Which solvable potential comes closest to the Morse potential?

In the continuum in three dimensions, H = −∇² + V(r) (ħ = 1, mass ½), with V(r) = 80(2e^(−2r) − 2e^(−r)). With n radial nodes, bound the levels (n = 0, ℓ = 1), (n = 1, ℓ = 0), (n = 0, ℓ = 2) and (n = 1, ℓ = 1) by pointwise comparison with solvable potentials. Errors, in brackets, are relative to the binding energy.

Bounds are rounded outwards (lower ones down, upper ones up). Errors and the gap come from the printed numbers.

Let U be V plus the centrifugal term. If U − W ≥ c everywhere, min–max puts each level above c plus W's level, and U − W ≤ c puts it below. Each c is proved in interval arithmetic, for rounded parameters. Only some of the forms tried are listed. On each side the last is the best, leaving aside any that barely improves on a simpler one. Errors are measured from the middle of the node count's interval.

For n = 0, ℓ = 1, U = 80(2e^(−2r) − 2e^(−r)) + 2/r², and a validated node count gives −30.078 < E < −30.077.
- The Coulomb form, W = s(s − 1)/r² − b/r, has the level −b²/(2n + 2s)². With s = 2 and b = 9.09: W = 2/r² − 9.09/r and U − W ≥ −28.51, tightest at r ≈ 0.89. Adding −(9.09/4)² ≈ −5.16 gives E ≥ −33.7 (12%).
- The Morse form, W = α²b²(e^(−2α(r − s)) − 2e^(−α(r − s))), has the level −α²(b − n − ½)² if b > n + ½, on the whole line, which only lowers it. With α = 1.2, s = 0.809 and b = 4.58: W = 30.206016[e^(−2.4(r − 0.809)) − 2e^(−1.2(r − 0.809))] and U − W ≥ −6.322, tightest at r ≈ 0.63 and 1.3. Adding −(1.2·4.08)² ≈ −23.971 gives E ≥ −30.30 (0.74%).
- From below, the search found no gain from moving s away from 2 in the Coulomb form.
- The pseudoharmonic form, W = s(s − 1)/r² + b²r², has the level b(4n + 2s + 1). With s = 2.57 and b = 3.07: W = 4.0349/r² + 9.4249r² and U − W ≤ −48.615, tightest at r ≈ 0.55 and 1.1. Adding 3.07·6.14 ≈ 18.850 gives E ≤ −29.76 (1.1%).
- The Pöschl–Teller form, W = α²s(s − 1)/sinh²(αr) − α²b(b + 1) sech²(αr), has the level −α²(b − s − 2n)² if b > s + 2n. With α = 0.45, s = 2.71 and b = 17.5: W = 0.93840525/sinh²(0.45r) − 65.559375 sech²(0.45r) and U − W ≤ 14.42, tightest at r ≈ 0.65 and 1.2. Adding −(0.45·14.79)² ≈ −44.296 gives E ≤ −29.87 (0.69%).
The gap is 1.4%. This is how far the two best curves lie from U:
r | 0.43 | 0.67 | 0.95 | 1.3 | 1.6
probability inside r | 2% | 15% | 49% | 87% | 97%
Morse, below | 0.952 | 0.010 | 0.065 | 0.002 | 0.179
Pöschl–Teller, above | 1.566 | 0.015 | 0.085 | 0.007 | 0.339

For n = 1, ℓ = 0, U = 80(2e^(−2r) − 2e^(−r)), and a validated node count gives −22.856 < E < −22.855.
- Coulomb, with s = 1 and b = 9.01: W = −9.01/r and U − W ≥ −28.61, tightest at r ≈ 0.89. Adding −(9.01/4)² ≈ −5.07 gives E ≥ −33.7 (47%).
- Pöschl–Teller, with α = 0.49, s = 1 and b = 13.4: W = −46.329696 sech²(0.49r) and U − W ≥ −0.46, tightest at r ≈ 1.0. Adding −(0.49·10.4)² ≈ −25.97 gives E ≥ −26.5 (16%).
- Morse, with α = 1, s = 0.693 and b = 6.32: W = 39.9424[e^(−2(r − 0.693)) − 2e^(−(r − 0.693))] and U − W ≥ −0.059, tightest at r ≈ 0.78. Adding −(1·4.82)² ≈ −23.232 gives E ≥ −23.30 (1.9%).
- Pseudoharmonic, with s = 1.72 and b = 2.66: W = 1.2384/r² + 7.0756r² and U − W ≤ −44.18, tightest at r ≈ 0.38 and 1.5. Adding 2.66·8.44 ≈ 22.45 gives E ≤ −21.7 (5.1%).
- Pöschl–Teller, with α = 0.4, s = 1.9 and b = 19.8: W = 0.2736/sinh²(0.4r) − 65.8944 sech²(0.4r) and U − W ≤ 18.504, tightest at r ≈ 0.45 and 1.6. Adding −(0.4·15.9)² ≈ −40.450 gives E ≤ −21.94 (4.0%).

For n = 0, ℓ = 2, U = 80(2e^(−2r) − 2e^(−r)) + 6/r², and a validated node count gives −25.2528 < E < −25.2527.
- Coulomb, with s = 3 and b = 17.6: W = 6/r² − 17.6/r and U − W ≥ −19.65, tightest at r ≈ 1.0. Adding −(17.6/6)² ≈ −8.60 gives E ≥ −28.3 (12%).
- Pöschl–Teller, with α = 0.5, s = 3 and b = 13.1: W = 1.5/sinh²(0.5r) − 46.1775 sech²(0.5r) and U − W ≥ −0.458, tightest at r ≈ 1.1. Adding −(0.5·10.1)² ≈ −25.503 gives E ≥ −25.97 (2.8%).
- Morse, with α = 1.3, s = 0.951 and b = 3.76: W = 23.892544[e^(−2.6(r − 0.951)) − 2e^(−1.3(r − 0.951))] and U − W ≥ −7.457, tightest at r ≈ 0.77 and 1.3. Adding −(1.3·3.26)² ≈ −17.961 gives E ≥ −25.42 (0.66%).
- Pseudoharmonic, with s = 3.34 and b = 2.97: W = 7.8156/r² + 8.8209r² and U − W ≤ −47.638, tightest at r ≈ 0.49 and 1.2. Adding 2.97·7.68 ≈ 22.810 gives E ≤ −24.82 (1.7%).
- Pöschl–Teller, with α = 0.54, s = 3.59 and b = 13.2: W = 2.71132596/sinh²(0.54r) − 54.657504 sech²(0.54r) and U − W ≤ 1.7609, tightest at r ≈ 1.4. Adding −(0.54·9.61)² ≈ −26.92987 gives E ≤ −25.168 (0.34%).

For n = 1, ℓ = 1, U = 80(2e^(−2r) − 2e^(−r)) + 2/r², and a validated node count gives −19.382 < E < −19.381.
- Coulomb, with s = 2 and b = 17.6: W = 2/r² − 17.6/r and U − W ≥ −19.65, tightest at r ≈ 1.0. Adding −(17.6/6)² ≈ −8.60 gives E ≥ −28.3 (46%).
- Pöschl–Teller, with α = 0.52, s = 2 and b = 12.8: W = 0.5408/sinh²(0.52r) − 47.763456 sech²(0.52r) and U − W ≥ −0.41, tightest at r ≈ 1.2. Adding −(0.52·8.8)² ≈ −20.94 gives E ≥ −21.4 (10%).
- Morse, with α = 1.2, s = 0.815 and b = 4.73: W = 32.216976[e^(−2.4(r − 0.815)) − 2e^(−1.2(r − 0.815))] and U − W ≥ −4.779, tightest at r ≈ 0.51 and 1.6. Adding −(1.2·3.23)² ≈ −15.023 gives E ≥ −19.81 (2.2%).
- Pseudoharmonic, with s = 2.37 and b = 2.66: W = 3.2469/r² + 7.0756r² and U − W ≤ −44.19, tightest at r ≈ 0.38 and 1.5. Adding 2.66·9.74 ≈ 25.91 gives E ≤ −18.2 (6.1%).
- Pöschl–Teller, with α = 0.51, s = 2.67 and b = 13.9: W = 1.15975989/sinh²(0.51r) − 53.869311 sech²(0.51r) and U − W ≤ 3.082, tightest at r ≈ 0.58 and 1.7. Adding −(0.51·9.23)² ≈ −22.159 gives E ≤ −19.07 (1.6%).

By these comparisons, the step from (n = 0, ℓ = 2) up to (n = 1, ℓ = 0) is between 1.8 and 3.5, which proves their order.